Contact forces on a line: energy bounds for ABC with masses 6 : 1 : 4

Particles on a continuous line, at zero total momentum, have H = Σpᵢ²/2mᵢ − Σgᵢⱼ δ(xᵢ − xⱼ), with ħ = 1, masses m_A = 6, m_B = 1 and m_C = 4, and couplings g_AC = 3, g_BC = −1 and g_AB = 1, 2 or 5. Bound the bottom E of the spectrum of ABC, and test its stability.

Bounds given as decimals are rounded outwards (lower ones down, upper ones up), and decimal values of ε down. Percentages come from the printed numbers.

Pairs. If the kinetic energy is shared out as Σaᵢⱼpᵢⱼ², with pᵢⱼ conjugate to xᵢ − xⱼ, each attractive pair contributes at least −g²/4a. With μ the reduced mass, the naive a = 1/(4μ) drops the pairs' overall motion, and Hall and Post's a = (mᵢ + mⱼ)/(2μΣm) does not. Their optimized version also mixes spectators' momenta into each pᵢⱼ (particles are numbered alphabetically). Percentages are gaps to the best upper bound, relative to its size.
For g_AB = 1, the attractive pairs AB and AC get a = (7/24, 5/48) and E ≥ −6/7 − 108/5 = −786/35 (108%), or a = (49/132, 25/132) and E ≥ −33/49 − 297/25 ≥ −12.56 (16%). With p₁₂ = (p₁ − p₂)/2 + (787/1594)p₃ and p₁₃ = (p₁ − p₃)/2 + (3/26)p₂, the shares can be a = (0.5371, 0.2083), rounded down, and E ≥ −11.27 (4.4%).
For g_AB = 2, the attractive pairs AB and AC get a = (7/24, 5/48) and E ≥ −24/7 − 108/5 = −876/35 (119%), or a = (49/132, 25/132) and E ≥ −132/49 − 297/25 ≥ −14.58 (28%). With p₁₂ = (p₁ − p₂)/2 + (249/520)p₃ and p₁₃ = (p₁ − p₃)/2 + (5/32)p₂, the shares can be a = (0.5585, 0.2080), rounded down, and E ≥ −12.61 (11%).
For g_AB = 5, the attractive pairs AB and AC get a = (7/24, 5/48) and E ≥ −150/7 − 108/5 = −1506/35 (125%), or a = (49/132, 25/132) and E ≥ −825/49 − 297/25 ≥ −28.72 (50%). With p₁₂ = (p₁ − p₂)/2 + (65/152)p₃ and p₁₃ = (p₁ − p₃)/2 + (8/27)p₂, the shares can be a = (0.5745, 0.2053), rounded down, and E ≥ −21.84 (14%).

Orderings. Cut space into the orderings of the particles, and split each contact's g into shares y and y′ for the two orderings that meet there. In one ordering, give the particles numbers u that step up by y from left to right. Completing the squares |∂ᵢΨ + 2mᵢuᵢΨ|², with Σmu shifted to 0, absorbs those shares and leaves the energy ε = −2[Σmu² − (Σmu)²/Σm], so E ≥ min ε. One choice is y = g/2. Another is Barta's, 2mᵢuᵢ = −∂ᵢ ln ψ for ψ = exp(−Σκᵢⱼ|xᵢ − xⱼ|) with κ = μg, and then ε is ψ's local energy. Mirror images are counted together.
For g_AB = 1, κ = 6/7 (AB), 36/5 (AC) and −4/5 (BC).
ordering | ε for y = g/2 | 2mu from ψ | its ε
ABC | −5/11 | −282/35, 58/35, 32/5 | −11.91
ACB | −122/11 | −282/35, 8, 2/35 | −13.42
BAC | −13 | −2/35, −222/35, 32/5 | −8.48
Halving is limited by BAC, where u = (0, 1/2, 2) and E ≥ −2[35/2 − 11²/11] = −13 (20%). Barta's choice is limited by ACB, and gives E ≥ −13.42 (24%).
For g_AB = 2, κ = 12/7 (AB), 36/5 (AC) and −4/5 (BC).
ordering | ε for y = g/2 | 2mu from ψ | its ε
ABC | −26/11 | −312/35, 88/35, 32/5 | −14.91
ACB | −122/11 | −312/35, 8, 32/35 | −376/25
BAC | −170/11 | −32/35, −192/35, 32/5 | −8.05
Halving is limited by BAC, where u = (0, 1, 5/2) and E ≥ −2[31 − 16²/11] = −170/11 (35%). Barta's choice is limited by ACB, and gives E ≥ −376/25 (32%).
For g_AB = 5, κ = 30/7 (AB), 36/5 (AC) and −4/5 (BC).
ordering | ε for y = g/2 | 2mu from ψ | its ε
ABC | −269/11 | −402/35, 178/35, 32/5 | −29.05
ACB | −122/11 | −402/35, 8, 122/35 | −25.07
BAC | −311/11 | −122/35, −102/35, 32/5 | −11.91
Halving is limited by BAC, where u = (0, 5/2, 4) and E ≥ −2[203/2 − 31²/11] = −311/11 (48%). Barta's choice is limited by ABC, and gives E ≥ −29.05 (52%).

Best shares. Maximizing min ε, with y + y′ ≥ g at each contact, is a convex problem, whose solution is rounded here. The last column compares its multipliers with the orderings' probabilities in the best one-term trial state, each rounded so that they add up to 1. For g_AB = 1:
ordering | y | ε | probability
ABC | 1.529, −0.155 | −10.81 | 0.008 / <0.001
ACB | 1.5, −0.845 | −10.81 | 0.496 / 0.500
BAC | −0.529, 1.5 | −10.81 | 0.496 / 0.500
So E ≥ −10.81, and with six decimals in y, E ≥ −10.8074 (0.069%, 0.05 s).
For g_AB = 2:
ordering | y | ε | probability
ABC | 1.883, −0.584 | −11.48 | 0.078 / 0.067
ACB | 1.516, −0.416 | −11.48 | 0.456 / 0.430
BAC | 0.117, 1.484 | −11.49 | 0.466 / 0.503
So E ≥ −11.49, and with six decimals in y, E ≥ −11.482 (0.65%, 0.01 s).
For g_AB = 5:
ordering | y | ε | probability
ABC | 2.97, −1.63 | −19.40 | 0.221 / 0.180
ACB | 1.73, 0.63 | −19.43 | 0.342 / 0.313
BAC | 2.03, 1.27 | −19.46 | 0.437 / 0.507
So E ≥ −19.46, and with six decimals in y, E ≥ −19.43 (1.8%, 0.01 s).

Upper bounds. The state exp(−Σ c × gap between neighbours) is continuous if each rate c depends only on the two groups that the gap separates, and an ordering then has weight Π1/c, as does its mirror image.
For g_AB = 1, ψ has c = 282/35 (A|BC), 2/35 (B|AC) and 32/5 (C|AB), and the weighted mean of its unrounded ε gives E ≤ −10.66. Rates (7.2, 0.001, 7.2) give −10.7999, and a sum of six such terms gives −10.7999 (0.02 s).
For g_AB = 2, ψ has c = 312/35 (A|BC), 32/35 (B|AC) and 32/5 (C|AB), and the weighted mean of its unrounded ε gives E ≤ −11.19. Rates (8.3, 1.1, 7.1) give −11.342, and a sum of six such terms gives −11.408 (0.6 s).
For g_AB = 5, ψ has c = 402/35 (A|BC), 122/35 (B|AC) and 32/5 (C|AB), and the weighted mean of its unrounded ε gives E ≤ −18.64. Rates (11, 3.9, 6.8) give −18.91, and a sum of six such terms gives −19.09 (0.5 s).

Result. The same method bounds the fragments, whose energies are the break-up thresholds. For g_AB = 1, −10.8074 ≤ E ≤ −54/5, the latter from a free dimer. The thresholds obey E(AC) ≥ −54/5, E(AB) ≥ −3/7 and E(BC) ≥ 0, so stability is not proved. For g_AB = 2, −11.482 ≤ E ≤ −11.408. The thresholds obey E(AC) ≥ −54/5, E(AB) ≥ −12/7 and E(BC) ≥ 0, so ABC is stable by at least 0.60. For g_AB = 5, −19.43 ≤ E ≤ −19.09. The thresholds obey E(AC) ≥ −54/5, E(AB) ≥ −75/7 and E(BC) ≥ 0, so ABC is stable by at least 8.2.